A Delsarte–Yudin test of a cyclic code of length 24 and dimension 5 over GF(3) as a ground state of 1/(r² + 2) on S⁴⁷

N = 243 classical particles lie on the unit sphere in ℝ⁴⁸, and r is the chord between two. The energy E sums 1/(r² + 2) over all 29403 pairs, and E₀ is its minimum. The candidate is the sequences of length 24 over GF(3) that obey the linear recurrence with characteristic polynomial z⁵ + 2z⁴ + 2z³ + 2z² + z + 1, with each symbol replaced by a vertex of an equilateral triangle centred at 0 and the whole vector normalized.

Bounds are rounded outwards (lower ones down, upper ones up). Unlike other decimals, differences from a bound (also as percentages) use its printed value.

Words that differ in w places have the inner product 1 − (1/16)w. The code is linear, and listing it gives each word's partners as 6 at w = 8, 64 at w = 15, 108 at w = 16, 48 at w = 17, 8 at w = 18, 8 at w = 24.

With t = x·y = 1 − r²/2, a pair has f(t) = 1/(4 − 2t). The zonal polynomials of S⁴⁷ are P₁ = t, P₂ = (48t² − 1)/47, P₃ = (50t³ − 3t)/47, P₄ = (2600t⁴ − 300t² + 3)/2303, … Decimals are calculated from unrounded values, and then rounded.
t | partners n | f | P₂ | P₃ | P₄
−1/2 | 8 | 1/5 | 11/47 | −19/188 | 181/4606
−1/8 | 8 | 4/17 | −1/188 | 71/12032 | −11/24064
−1/16 | 48 | 8/33 | −13/752 | 359/96256 | 0.00081103
0 | 108 | 1/4 | −1/47 | 0 | 3/2303
1/16 | 64 | 8/31 | −13/752 | −359/96256 | 0.00081103
1/2 | 6 | 1/3 | 11/47 | 19/188 | 181/4606
So E/N = ½ Σ n f = 1757501/57970. The candidate's structure factors S_k = 1 + Σ n P_k are S₁ = 0, S₂ = 0, S₃ = 4725/6016, S₄ = 1.7780, so it's a 2-design. Any configuration's S_k are sums of squares, and for h = Σ c_k P_k,
2E/N = 243c₀ − h(1) + Σ n (f − h) + Σ_(k≥1) c_k S_k.
A bound needs h ≤ f and c₁, c₂, … ≥ 0.

In an ideal 3-design, the 242 partners would have Σt = −1, Σt² = 65/16, Σt³ = −1. Gauss quadrature puts them at the roots of 3104t² + 752t − 49, that is at −0.2957, 0.0534, with weights 39.88, 202.12. Let h touch f nearby. The divided differences of f at −1/3, −1/3, 0, 0 are
order 0: 3/14, 3/14, 1/4, 1/4
order 1: 9/98, 3/28, 1/8
order 2: 9/196, 3/56
order 3: 9/392
Newton's products expand as
t + 1/3 = 1/3 + P₁
(t + 1/3)² = 19/144 + (2/3) P₁ + (47/48) P₂
(t + 1/3)²t = 1/72 + (77/450) P₁ + (47/72) P₂ + (47/50) P₃
So h = 197/784 + (2477/19600) P₁ + (47/784) P₂ + (423/19600) P₃. The slack f − h = (9/392)(t + 1/3)²t²/(2 − t) is nonnegative on [−1, 1). Hence E₀/N ≥ (243c₀ − h(1))/2 = (243 × 197/784 − 45/98)/2, and
30.3003 ≤ E₀/N ≤ 30.3175.

These bounds differ by 0.0172, which is 19% of the 0.0926 saved over random positions. Of the slack, 1.5% comes from t = −1/2, 0.2% from t = −1/8, 0.4% from t = −1/16, 1.4% from t = 1/16, 46.8% from t = 1/2 and 49.7% from S₃.

Lower degrees give 30.18 (degree 1, contacts at −0.004) and 30.272 (degree 2, contacts at −1, 0.013).